Josephson array at offset charge 1/5 on the trellis lattice: moment bootstrap

On the infinite trellis lattice (the 3.3.3.4.4 tiling, of ladders joined by zigzag bonds), each site has a phase θ and an integer charge n = −i∂/∂θ. A site has 2 leg bonds, 1 rung bond and 2 zigzag bonds. With ν = n − 1/5 and θ_ij = θ_i − θ_j,
H = ½ Σ ν_i² − 0.1 Σ_leg cos θ_ij − 0.2 Σ_rung cos θ_ij − 0.1 Σ_zigzag cos θ_ij.
Bound the ground-state energy per site, e.

Bounds and proved ranges are rounded outwards (lower ends down, upper ends up). Gaps come from the rounded bounds.

A first lower bound is an uncertainty relation. Let C + iS = 0.1 Σ_leg exp i(θ − θ_j) + 0.2 exp i(θ − θ_rung) + 0.1 Σ_zigzag exp i(θ − θ_j) around a site, so that C² + S² ≤ 0.36. For A = ν − i(2/3)S, A†A ≥ 0 reads ν² ≥ (2/3)C − (4/9)S². A site's energy is at least ½ν² − ½C ≥ (2/9)C² − (1/6)C − 0.08, so e ≥ −0.11125. Using instead ν² ≥ 0.04 and C ≤ 0.6 gives −0.28.

Trial states give the upper bounds 0.0062 from a mean-field product with ⟨n⟩ = 0.11 and |⟨exp iθ⟩| = 0.52; −0.0001 from a product of clusters of 4 sites.

The bootstrap works with the moments of a large periodic lattice's ground state, which stays a ground state when averaged over the space group, complex conjugation and the global phase. Let 1 be a neighbour of site 0 across a leg bond, 2 be a neighbour across a rung bond and 3 be a neighbour across a zigzag bond, with a prime for another such neighbour, and average over the choices. Products are Weyl-ordered. Then
e = ½⟨ν²⟩ − 0.1⟨cos(θ₀ − θ₁)⟩ − 0.1⟨cos(θ₀ − θ₂)⟩ − 0.1⟨cos(θ₀ − θ₃)⟩.
Minimizing this under constraints that the ground state obeys gives a lower bound. For any operators O, the matrix ⟨O†O′⟩ is positive (positivity), and ⟨[H, O]⟩ = 0 (stationarity). As no O can lower the energy, the matrix G(O, O′) = ½⟨O†[H, O′] + O′†[H, O]⟩ is positive too (stability). For example,
⟨[H, ν₀ exp i(θ₀ − θ₁)]⟩ = −0.05 − 0.05⟨cos(θ₁ − θ₁′)⟩ − 0.1⟨cos(θ₁ − θ₂)⟩ − 0.1⟨cos(θ₁ − θ₃)⟩ − ⟨ν₀ν₁ cos(θ₀ − θ₁)⟩ + ⟨ν₀² cos(θ₀ − θ₁)⟩ + 0.05⟨cos(2θ₀ − 2θ₁)⟩ + 0.05⟨cos(2θ₀ − θ₁ − θ₁′)⟩ + 0.1⟨cos(2θ₀ − θ₁ − θ₂)⟩ + 0.1⟨cos(2θ₀ − θ₁ − θ₃)⟩ = 0
⟨[H, ν₀ exp i(θ₀ − θ₂)]⟩ = −0.1 − 0.1⟨cos(θ₁ − θ₂)⟩ − 0.1⟨cos(θ₂ − θ₃)⟩ − ⟨ν₀ν₂ cos(θ₀ − θ₂)⟩ + ⟨ν₀² cos(θ₀ − θ₂)⟩ + 0.1⟨cos(2θ₀ − 2θ₂)⟩ + 0.1⟨cos(2θ₀ − θ₁ − θ₂)⟩ + 0.1⟨cos(2θ₀ − θ₂ − θ₃)⟩ = 0
G(exp(iθ), exp(iθ)) = 1/2 + ⟨ν⟩
G(exp(−iθ), exp(−iθ)) = 1/2 − ⟨ν⟩
G(exp i(θ₀ − θ₁), exp i(θ₀ − θ₁)) = 1

The first rung is positivity for the operators 1, ν₀, and ν_j and exp ±iθ_0j for the 5 neighbours j of site 0. Later rungs add stationarity and stability, which grow with the moments in use, and these groups of operators (not counting any that the first rung has):
phases (16 operators): exp iθ within two steps
far (44 operators): ν and exp iθ_ij on bonds with an end within one step
two-step (40 operators): exp iθ_ik for two-step paths ijk that contain site 0
doubles (70 operators): exp 2iθ_ij on bonds at site 0, and exp ±i(θ_ji + θ_jk) for paths ijk that contain site 0
kicks (64 operators): exp iθ_i times 1, ν_i, ν_j or exp iθ_ij, and adjoints, on the same bonds
currents (20 operators): ν_i exp ±iθ_ij there
integers: ⟨O†N(N − 1)O′⟩ is positive for phase factors O, as N = n₀ or n₀ + n_j is a whole number
Each dual certificate is checked in interval arithmetic. Its residual is controlled by a priori bounds from ⟨ν²⟩ ≤ 0.65, which holds because e is at most the energy of n = 0.

Each row keeps the earlier constraints. Where there was a choice, the first column shows the gap that each candidate would leave, and the best was taken. Gaps to −0.0001 are relative to the best trial state's gain over the state n = 0, which is 0.02 + 0.0001 = 0.0201.
gap if added | added | moments | largest matrix | e ≥ | gap | seconds (other candidates excluded)
– | first rung | 37 | 17 | −0.0774 | 385% | 0.02
phases 385%, far 362%, two-step 311%, doubles 262%, kicks 216%, currents 218%, integers 356%, stationarity 385%, stability 385% | kicks | 152 | 32 | −0.0436 | 216% | 0.06
phases 216%, far 216%, two-step 212%, doubles 216%, currents 216%, integers 156%, stationarity 208%, stability 216% | integers | 305 | 32 | −0.0315 | 156% | 0.2
phases 156%, far 155%, two-step 151%, doubles 155%, currents 150%, stationarity 151%, stability 156% | currents | 311 | 37 | −0.0303 | 150% | 0.2
phases 150%, far 132%, two-step 119%, doubles 132%, stationarity 142%, stability 150% | two-step | 1332 | 77 | −0.0240 | 119% | 2
phases 119%, far 114%, doubles 109%, stationarity 112%, stability 119% | doubles | 2209 | 147 | −0.0220 | 109% | 9
phases 109%, far 104%, stationarity 100%, stability 109% | stationarity | 2209 | 147 | −0.0201 | 100% | 8
phases 100%, far 94%, stability 100% | far | 2839 | 185 | −0.0189 | 94% | 17
phases 94%, stability 94% | phases | 2839 | 185 | −0.0189 | 94% | 15
– | stability | 3441 | 185 | −0.0189 | 94% | 25
The last rung has 134 stationarity equations. Its gap is 157% without integers, 130% without currents, 108% without two-step, 106% without doubles, 104% without stationarity, 100% without far and still 94% without any one of stability, phases or kicks.

Some optimal moments of the first and last rungs follow. They are uncertified, and quantities at an optimum use their unrounded values. Extremizing a moment on the last rung, with the energy held below the best trial state's, proves a range for it. A dash marks a first-rung moment that isn't in e, or a range that wasn't calculated.
moment | first rung | last rung | proved range
⟨ν⟩ | – | −0.12 | −0.24 to 0.10
⟨ν²⟩ | 0.11 | 0.17 | 0.07 to 0.29
⟨cos(θ₀ − θ₁)⟩ | 0.43 | 0.34 | 0.05 to 0.48
⟨cos(θ₀ − θ₂)⟩ | 0.471 | 0.381 | –
⟨cos(θ₀ − θ₃)⟩ | 0.429 | 0.339 | –
⟨ν₀ν₁⟩ | – | −0.009 | –
⟨cos(2θ₀ − 2θ₁)⟩ | – | 0.010 | –
The bounds leave open whether the mean charge ⟨n⟩ = ⟨ν⟩ + 1/5 is exactly 0. In all, −0.0189 ≤ e ≤ −0.0001. Fitted to the last rung's moments, the operator A ≈ ν₀ + 0.12 − 0.16i Σ_leg sin θ_0j − 0.23i Σ_rung sin θ_0j − 0.15i Σ_zigzag sin θ_0j + 0.025i Σ_leg sin 2θ_0j + 0.026i Σ_rung sin 2θ_0j + 0.024i Σ_zigzag sin 2θ_0j has ⟨A†A⟩ = 0.013 before rounding, against 0.17 for its first term alone, so its square is a nearly tight constraint.

With kicks, integers, currents, two-step and doubles added, at other Josephson couplings:
factor | e ≥ | trial state's e | ⟨ν⟩
1/4 | 0.018693 | 0.018756 | −0.20028 to −0.19933
1/2 | 0.0140 | 0.0151 | −0.204 to −0.179
2 | −0.166 | −0.130 | −0.27 to 0.24
4 | −0.545 | −0.505 | −0.28 to 0.28